Bounding the vertical ionization energy

Example 1: the radical cation of hydroxylamine, in 6-31G

H₃NO⁺, the radical cation of hydroxylamine (SMILES NO). Its nuclei are fixed at these points, in Å:
N 0.03 −0.619 0
O −0.127 0.668 0
H3 −0.845 −1.152 0
H4 0.949 −1.066 0
H5 0.701 1.208 0
We keep 13 electrons in 22 localized ROHF/6-31G orbitals of the doublet, and freeze 4 core electrons. Filled in Hartree–Fock: 1 = σ(N–O), 2 = πz(N–O), 3 = σ(N–H3), 4 = σ(N–H4), 5 = sp(O), 6 = σ(O–H5). Half filled: 7 = πz*(N–O). Empty: 8 = σ*(N–O), 9 = σ*(N–H3), 10 = σ*(N–H4), 11 = σ*(O–H5). Outer (empty, and beyond the valence shells): 12–15 = s, px, py, pz on N; 16–19 = s, px, py, pz on O; 20 = s on H3; 21 = s on H4; 22 = s on H5.

H is the Hamiltonian in these orbitals, defined by its integrals rounded to doubles, and E(13) is its lowest doublet energy with 13 electrons and E(12) its lowest singlet energy with 12, in this finite basis and not the continuum. Energies are in millihartree, measured from the Hartree–Fock energy, rounded to −130.61675 hartree. Hartree–Fock means the solution that our iterations reach, which need not be the lowest. Bounds are proved, rounding errors included, and other numbers are only computed. The bounds on each energy are rounded outwards, and their sums and differences come from the printed numbers. A solve can stop short of its optimum, usually by under 0.1 millihartree, so two solves of the same program can differ slightly. We want D = E(12) − E(13), and take the singlet for E(12) because small trial states put it below the triplet.

On the diagonal of the Fock matrix, the highest occupied orbitals are πz*(N–O)↑ at −792, πz(N–O)↓ at −846 and πz(N–O)↑ at −993, and the lowest empty ones are πz*(N–O)↓ at −187, σ*(O–H5)↑ at 198 and σ*(O–H5)↓ at 205. For E(12), the part of Hartree–Fock below is played by a low determinant that we get from it by removing 7↑.

A lower bound L comes from a semidefinite program that writes H − L as a sum of squares, plus terms that vanish at this electron number and spin. The P, Q and G conditions supply the squares O†O in which O is a sum of terms a_p a_q (P), of terms a†_p a†_q (Q), or of terms a†_p a_q and a constant (G). The T2′ condition supplies (C + u)†(C + u) + (C + v)(C + v)†, whose three-body parts cancel. Here C is a sum of cubic terms a†_p a_q a_r, and u and v are sums of single annihilators. For a singlet we use the doublet part of T2′, in which C has spin ½, and otherwise its terms that change S_z by ½, in the state with S_z = S. The dual program minimizes the energy over one- and two-electron density matrices that give the vanishing terms a zero mean and no allowed square a negative one. No real state need have these relaxed density matrices. A square's mean is a quadratic form in its coefficients, so each condition says that this form's matrix has no negative eigenvalue. To write it, we normal-order the terms with respect to Hartree–Fock, and count distinct products of spin-orbital operators as orthonormal.

Upper bounds come from selected-CI trial states. For each energy we try two or more choices of orbitals and starting point, suggested by a rough solve with T2′ in full, and keep the most promising.

Errors don't cancel when we bound each energy separately: a lower bound on D needs lower bounds on the energies that it adds and upper bounds on those that it subtracts. We first compute a series of bounds on each energy, from cheap to costly. To see which of them matter for D, we then start from the cheapest and bring in the others one at a time. Each step goes where the slack is, as judged from the bounds already in use. We estimate each energy as its trial state's plus the second-order perturbation correction, and a bound's slack as its distance from that estimate. If a lower bound passes the estimate, we measure the slack from that bound instead. Where a second-order correction has too many terms to sum, we estimate it from a random sample of them. Until the sign of D is proved, we aim to prove the sign of its present estimate. A lower bound is raised by allowing T2′ on more index triples pqr, with any u and v. Occupied means filled or half filled in Hartree–Fock, and outer orbitals are the empty ones beyond the valence shells. We give the lowest eigenvalue of that T2′ matrix at the previous lower bound's relaxed density matrices, in thousandths. A negative eigenvalue is a violation, and any above −0.05 is shown as 0.

We start with the smallest trial states, and the lower bounds from P, Q and G alone:
energy | determinants | in | upper bound | correction | estimate | lower bound
E(13) | 3,000 | localized orbitals | −226.81 | −22.28 | −249.09 | −303.39
E(12) | 2,000 | natural orbitals | 456.08 | −27.91 | 428.17 | 372.79
So D ≥ 372.79 + 226.81 = 599.60 and D ≤ 456.08 + 303.39 = 759.47, and we estimate D ≈ 677.26.

That already proves that removing an electron to leave a singlet costs energy. We go on to narrow the interval.

Step 1. The slack that we can reduce is 54.30 below E(13), 22.28 above E(13), 55.38 below E(12) and 27.91 above E(12).
We take the next lower bound on E(12), which allows T2′ on the 1944 triples with at least two indices occupied, where the lowest eigenvalue is −16.2. Then E(12) ≥ 399.53, which gains 26.74.
So D ≥ 399.53 + 226.81 = 626.34.

Step 2. The slack that we can reduce is 54.30 below E(13), 22.28 above E(13), 28.64 below E(12) and 27.91 above E(12).
We take the next lower bound on E(13), which allows T2′ on the 2548 triples with at least two indices occupied, where the lowest eigenvalue is −19.8. Then E(13) ≥ −271.84, which gains 31.55.
So D ≤ 456.08 + 271.84 = 727.92.

Step 3. The slack that we can reduce is 22.75 below E(13), 22.28 above E(13), 28.64 below E(12) and 27.91 above E(12).
We take the next lower bound on E(12), which allows T2′ on the 6552 triples with at least one index occupied, where the lowest eigenvalue is −8.9. Then E(12) ≥ 426.18, which gains 26.65.
So D ≥ 426.18 + 226.81 = 652.99.

Step 4. The slack that we can reduce is 22.75 below E(13), 22.28 above E(13), 1.99 below E(12) and 27.91 above E(12).
We take the next trial state for E(12), of about 10,000 determinants. Then E(12) ≤ 440.69, which gains 15.39, and the correction of −10.37 makes the estimate 430.32.
So D ≤ 440.69 + 271.84 = 712.53.

Step 5. The slack that we can reduce is 22.75 below E(13), 22.28 above E(13), 4.14 below E(12) and 10.37 above E(12).
We take the next lower bound on E(13), which allows T2′ on the 7273 triples with at least one index occupied, where the lowest eigenvalue is −6.3. Then E(13) ≥ −251.63, which gains 20.21.
So D ≤ 440.69 + 251.63 = 692.32.

Step 6. The slack that we can reduce is 2.54 below E(13), 22.28 above E(13), 4.14 below E(12) and 10.37 above E(12).
We take the next trial state for E(13), of about 59,000 determinants. Then E(13) ≤ −244.27, which gains 17.46, and the correction of −4.64 makes the estimate −248.91.
So D ≥ 426.18 + 244.27 = 670.45.

Step 7. The slack that we can reduce is 2.72 below E(13), 4.64 above E(13), 4.14 below E(12) and 10.37 above E(12).
We take the next trial state for E(12), of about 200,000 determinants. Then E(12) ≤ 432.45, which gains 8.24, and the correction of −1.77 makes the estimate 430.68.
So D ≤ 432.45 + 251.63 = 684.08.

Step 8. The slack that we can reduce is 2.72 below E(13), 4.64 above E(13), 4.50 below E(12) and 1.77 above E(12).
We take the next trial state for E(13), of about 300,000 determinants. Then E(13) ≤ −247.11, which gains 2.84, and the correction of −1.88 makes the estimate −248.99.
So D ≥ 426.18 + 247.11 = 673.29.

Step 9. The slack that we can reduce is 2.64 below E(13), 1.88 above E(13), 4.50 below E(12) and 1.77 above E(12).
We take the next lower bound on E(12), which allows T2′ on all 10648 triples, where the lowest eigenvalue is −1.6. Then E(12) ≥ 428.79, which gains 2.61.
So D ≥ 428.79 + 247.11 = 675.90.

Step 10. The slack that we can reduce is 2.64 below E(13), 1.88 above E(13) and 1.77 above E(12).
We take the next lower bound on E(13), which allows T2′ on all 10648 triples, where the lowest eigenvalue is −0.7. Then E(13) ≥ −250.27, which gains 1.36.
So D ≤ 432.45 + 250.27 = 682.72.

Step 11. The slack that we can reduce is 1.88 above E(13) and 1.77 above E(12).
We take the next trial state for E(13), of about 2 million determinants. Then E(13) ≤ −248.43, which gains 1.32, and the correction of −0.37 makes the estimate −248.80.
So D ≥ 428.79 + 248.43 = 677.22.

Step 12. The slack that we can reduce is 1.77 above E(12).
We take the next trial state for E(12), of about 1.7 million determinants. Then E(12) ≤ 430.95, which gains 1.50, and the correction of −0.23 makes the estimate 430.72.
So D ≤ 430.95 + 250.27 = 681.22.

In the end 677.22 ≤ D ≤ 681.22, which is about 18.43 to 18.54 eV. The estimated slack that remains is 3.40 in the lower bounds and 0.60 in the upper bounds.

From the best trial state for E(13) to that for E(12), the occupations that change most are πz*(N–O) by −0.81 and πz(N–O) by −0.17.

Example 2: ZnOH⁻ (singlet), in 6-31G

The definitions and methods carry over from above, with every symbol now referring to this example.

ZnOH⁻. Its nuclei are fixed at these points, in Å:
Zn 0.007 0.432 0
O −0.107 −1.374 0
H 0.643 −1.973 0
We keep 20 electrons in 28 localized RHF/6-31G orbitals, and freeze 20 core electrons. Filled in Hartree–Fock: 1 = d(Zn), 2 = dxz(Zn), 3 = dxy(Zn), 4 = dyz(Zn), 5 = d′(Zn), 6 = s(Zn), 7 = σ(Zn–O), 8 = sp(O), 9 = pz(O), 10 = σ(O–H). Empty: 11 = p(Zn), 12 = pz(Zn), 13 = σ*(Zn–O), 14 = σ*(O–H). Outer (empty, and beyond the valence shells): 15–23 = s, px, py, pz, dxy, dyz, dz², dxz, dx²−y² on Zn; 24–27 = s, px, py, pz on O; 28 = s on H.

H is the Hamiltonian in these orbitals, defined by its integrals rounded to doubles, and E(20) is its lowest singlet energy with 20 electrons and E(19) its lowest doublet energy with 19, in this finite basis and not the continuum. Energies are in millihartree, measured from the Hartree–Fock energy, rounded to −1852.89600 hartree. We want D = E(19) − E(20).

On the diagonal of the Fock matrix, the highest occupied orbitals are s(Zn) at −37, pz(O) at −232 and sp(O) at −330, and the lowest empty ones are p(Zn) at 321, pz(Zn) at 330 and outer s(Zn) at 466. For E(19), the part of Hartree–Fock below is played by a low determinant that we get from it by removing 6↓.

We start with the smallest trial states, and the lower bounds from P, Q and G alone:
energy | determinants | in | upper bound | correction | estimate | lower bound
E(20) | 2,000 | localized orbitals | −294.86 | −37.92 | −332.78 | −397.94
E(19) | 2,000 | natural orbitals | −266.34 | −49.67 | −316.01 | −367.21
So D ≥ −367.21 + 294.86 = −72.35 and D ≤ −266.34 + 397.94 = 131.60, and we estimate D ≈ 16.77.

Step 1, aiming to prove D > 0. The slack that we can reduce is 37.92 above E(20) and 51.20 below E(19).
We take the next lower bound on E(19), which allows T2′ on the 2800 triples with q and r occupied, where the lowest eigenvalue is −11.0. Then E(19) ≥ −343.09, which gains 24.12.
So D ≥ −343.09 + 294.86 = −48.23.

Step 2, aiming to prove D > 0. The slack that we can reduce is 37.92 above E(20) and 27.08 below E(19).
We take the next trial state for E(20), of about 40,000 determinants. Then E(20) ≤ −321.63, which gains 26.77, and the correction of −12.74 makes the estimate −334.37.
So D ≥ −343.09 + 321.63 = −21.46.

Step 3, aiming to prove D > 0. The slack that we can reduce is 12.74 above E(20) and 27.08 below E(19).
We take the next lower bound on E(19), which allows T2′ on the 12880 triples with q or r occupied, where the lowest eigenvalue is −10.3. Then E(19) ≥ −322.38, which gains 20.71.
So D ≥ −322.38 + 321.63 = −0.75.

Step 4, aiming to prove D > 0. The slack that we can reduce is 12.74 above E(20) and 6.37 below E(19).
We take the next trial state for E(20), of about 200,000 determinants. Then E(20) ≤ −328.50, which gains 6.87, and the correction of −6.67 makes the estimate −335.17.
So D ≥ −322.38 + 328.50 = 6.12.

That proves that removing an electron to leave a doublet costs energy. We go on to narrow the interval.

Step 5. The slack that we can reduce is 62.77 below E(20), 6.67 above E(20), 6.37 below E(19) and 49.67 above E(19).
We take the next lower bound on E(20), which allows T2′ on the 2800 triples with q and r occupied, where the lowest eigenvalue is −13.8. Then E(20) ≥ −370.86, which gains 27.08.
So D ≤ −266.34 + 370.86 = 104.52.

Step 6. The slack that we can reduce is 35.69 below E(20), 6.67 above E(20), 6.37 below E(19) and 49.67 above E(19).
We take the next trial state for E(19), of about 10,000 determinants. Then E(19) ≤ −289.62, which gains 23.28, and the correction of −24.85 makes the estimate −314.47.
So D ≤ −289.62 + 370.86 = 81.24.

Step 7. The slack that we can reduce is 35.69 below E(20), 6.67 above E(20), 7.91 below E(19) and 24.85 above E(19).
We take the next lower bound on E(20), which allows T2′ on the 12880 triples with q or r occupied, where the lowest eigenvalue is −11.5. Then E(20) ≥ −345.51, which gains 25.35.
So D ≤ −289.62 + 345.51 = 55.89.

Step 8. The slack that we can reduce is 10.34 below E(20), 6.67 above E(20), 7.91 below E(19) and 24.85 above E(19).
We take the next trial state for E(19), of about 200,000 determinants. Then E(19) ≤ −308.12, which gains 18.50, and the correction of −7.40 makes the estimate −315.52.
So D ≤ −308.12 + 345.51 = 37.39.

Step 9. The slack that we can reduce is 10.34 below E(20), 6.67 above E(20), 6.86 below E(19) and 7.40 above E(19).
We take the next lower bound on E(20), which allows T2′ on all 21952 triples, where the lowest eigenvalue is −8.2. Then E(20) ≥ −337.34, which gains 8.17.
So D ≤ −308.12 + 337.34 = 29.22.

Step 10. The slack that we can reduce is 6.67 above E(20), 6.86 below E(19) and 7.40 above E(19).
We take the next trial state for E(19), of about 2.7 million determinants. Then E(19) ≤ −313.74, which gains 5.62, and the correction of −1.96 makes the estimate −315.70.
So D ≤ −313.74 + 337.34 = 23.60.

Step 11. The slack that we can reduce is 6.67 above E(20) and 6.68 below E(19).
We take the next lower bound on E(19), which allows T2′ on all 21952 triples, where the lowest eigenvalue is −2.2. Then E(19) ≥ −317.41, which gains 4.97.
So D ≥ −317.41 + 328.50 = 11.09.

Step 12. The slack that we can reduce is 6.67 above E(20).
We take the next trial state for E(20), of about 1 million determinants. Then E(20) ≤ −332.20, which gains 3.70, and the correction of −2.88 makes the estimate −335.08.
So D ≥ −317.41 + 332.20 = 14.79.

Step 13. The slack that we can reduce is 2.88 above E(20).
We take the next trial state for E(20), of about 3 million determinants. Then E(20) ≤ −333.52, which gains 1.32, and the correction of −1.47 makes the estimate −334.99.
So D ≥ −317.41 + 333.52 = 16.11.

In the end 16.11 ≤ D ≤ 23.60, which is about 0.44 to 0.64 eV. The estimated slack that remains is 4.06 in the lower bounds and 3.43 in the upper bounds.

From the best trial state for E(20) to that for E(19), the occupations that change most are s(Zn) by −0.84.

Example 3: chloramine, in 6-31+G

The definitions and methods carry over from above, with every symbol now referring to this example.

Chloramine (ClH₂N, SMILES NCl). Its nuclei are fixed at these points, in Å:
N 1.114 0.127 0
Cl −0.629 −0.008 0
H3 1.444 −0.372 0.823
H4 1.444 −0.372 −0.823
We keep 14 electrons in 28 localized RHF/6-31+G orbitals, and freeze 12 core electrons. Filled in Hartree–Fock: 1 = sp(N), 2 = σ(N–Cl), 3 = σ(N–H3), 4 = σ(N–H4), 5 = s(Cl), 6 = pz(Cl), 7 = p(Cl). Empty: 8 = σ*(N–Cl), 9 = σ*(N–H3), 10 = σ*(N–H4). Outer (empty, and beyond the valence shells): 11–18 = s, s′, px, py, pz, px′, py′, pz′ on N; 19–26 = s, s′, px, py, pz, px′, py′, pz′ on Cl; 27 = s on H3; 28 = s on H4.

H is the Hamiltonian in these orbitals, defined by its integrals rounded to doubles, and E(14) is its lowest singlet energy with 14 electrons and E(13) its lowest doublet energy with 13, in this finite basis and not the continuum. Energies are in millihartree, measured from the Hartree–Fock energy, rounded to −514.99517 hartree. We want D = E(13) − E(14).

On the diagonal of the Fock matrix, the highest occupied orbitals are p(Cl) at −476, pz(Cl) at −479 and sp(N) at −540, and the lowest empty ones are σ*(N–Cl) at 222, outer s′(Cl) at 410 and outer pz(Cl) at 429. For E(13), the part of Hartree–Fock below is played by a low determinant that we get from it by removing 7↓.

We start with the smallest trial states, and the lower bounds from P, Q and G alone:
energy | determinants | in | upper bound | correction | estimate | lower bound
E(14) | 2,000 | natural orbitals | −166.86 | −15.68 | −182.54 | −225.56
E(13) | 2,000 | natural orbitals | 195.52 | −18.09 | 177.43 | 131.54
So D ≥ 131.54 + 166.86 = 298.40 and D ≤ 195.52 + 225.56 = 421.08, and we estimate D ≈ 359.97.

That already proves that removing an electron to leave a doublet costs energy. We go on to narrow the interval.

Step 1. The slack that we can reduce is 43.02 below E(14), 15.68 above E(14), 45.89 below E(13) and 18.09 above E(13).
We take the next lower bound on E(13), which allows T2′ on the 1372 triples with q and r occupied, where the lowest eigenvalue is −14.9. Then E(13) ≥ 147.89, which gains 16.35.
So D ≥ 147.89 + 166.86 = 314.75.

Step 2. The slack that we can reduce is 43.02 below E(14), 15.68 above E(14), 29.54 below E(13) and 18.09 above E(13).
We take the next lower bound on E(14), which allows T2′ on the 1372 triples with q and r occupied, where the lowest eigenvalue is −12.8. Then E(14) ≥ −210.24, which gains 15.32.
So D ≤ 195.52 + 210.24 = 405.76.

Step 3. The slack that we can reduce is 27.70 below E(14), 15.68 above E(14), 29.54 below E(13) and 18.09 above E(13).
We take the next lower bound on E(13), which allows T2′ on the 6400 triples with at most one outer index, where the lowest eigenvalue is −16.3. Then E(13) ≥ 168.24, which gains 20.35.
So D ≥ 168.24 + 166.86 = 335.10.

Step 4. The slack that we can reduce is 27.70 below E(14), 15.68 above E(14), 9.19 below E(13) and 18.09 above E(13).
We take the next lower bound on E(14), which allows T2′ on the 6400 triples with at most one outer index, where the lowest eigenvalue is −13.8. Then E(14) ≥ −190.67, which gains 19.57.
So D ≤ 195.52 + 190.67 = 386.19.

Step 5. The slack that we can reduce is 8.13 below E(14), 15.68 above E(14), 9.19 below E(13) and 18.09 above E(13).
We take the next trial state for E(13), of about 40,000 determinants. Then E(13) ≤ 179.80, which gains 15.72, and the correction of −3.26 makes the estimate 176.54.
So D ≤ 179.80 + 190.67 = 370.47.

Step 6. The slack that we can reduce is 8.13 below E(14), 15.68 above E(14), 8.30 below E(13) and 3.26 above E(13).
We take the next trial state for E(14), of about 10,000 determinants. Then E(14) ≤ −174.97, which gains 8.11, and the correction of −6.65 makes the estimate −181.62.
So D ≥ 168.24 + 174.97 = 343.21.

Step 7. The slack that we can reduce is 9.05 below E(14), 6.65 above E(14), 8.30 below E(13) and 3.26 above E(13).
We take the next lower bound on E(14), which allows T2′ on all 21952 triples, where the lowest eigenvalue is −3.1. Then E(14) ≥ −182.47, which gains 8.20.
So D ≤ 179.80 + 182.47 = 362.27.

Step 8. The slack that we can reduce is 6.65 above E(14), 8.30 below E(13) and 3.26 above E(13).
We take the next lower bound on E(13), which allows T2′ on all 21952 triples, where the lowest eigenvalue is −2.7. Then E(13) ≥ 174.72, which gains 6.48.
So D ≥ 174.72 + 174.97 = 349.69.

Step 9. The slack that we can reduce is 6.65 above E(14) and 3.26 above E(13).
We take the next trial state for E(14), of about 100,000 determinants. Then E(14) ≤ −179.54, which gains 4.57, and the correction of −1.75 makes the estimate −181.29.
So D ≥ 174.72 + 179.54 = 354.26.

Step 10. The slack that we can reduce is 1.75 above E(14) and 3.26 above E(13).
We take the next trial state for E(13), of about 800,000 determinants. Then E(13) ≤ 176.65, which gains 3.15, and the correction of −0.44 makes the estimate 176.21.
So D ≤ 176.65 + 182.47 = 359.12.

Step 11. The slack that we can reduce is 1.75 above E(14) and 0.44 above E(13).
We take the next trial state for E(14), of about 1 million determinants. Then E(14) ≤ −181.02, which gains 1.48, and the correction of −0.42 makes the estimate −181.44.
So D ≥ 174.72 + 181.02 = 355.74.

Step 12. The slack that we can reduce is 0.42 above E(14) and 0.44 above E(13).
We take the next trial state for E(13), of about 1.8 million determinants. Then E(13) ≤ 176.43, which gains 0.22, and the correction of −0.24 makes the estimate 176.19.
So D ≤ 176.43 + 182.47 = 358.90.

Step 13. The slack that we can reduce is 0.42 above E(14).
We take the next trial state for E(14), of about 2 million determinants. Then E(14) ≤ −181.18, which gains 0.16, and the correction of −0.21 makes the estimate −181.39.
So D ≥ 174.72 + 181.18 = 355.90.

In the end 355.90 ≤ D ≤ 358.90, which is about 9.68 to 9.77 eV. The estimated slack that remains is 2.55 in the lower bounds and 0.45 in the upper bounds.

From the best trial state for E(14) to that for E(13), the occupations that change most are sp(N) by −0.58 and p(Cl) by −0.36.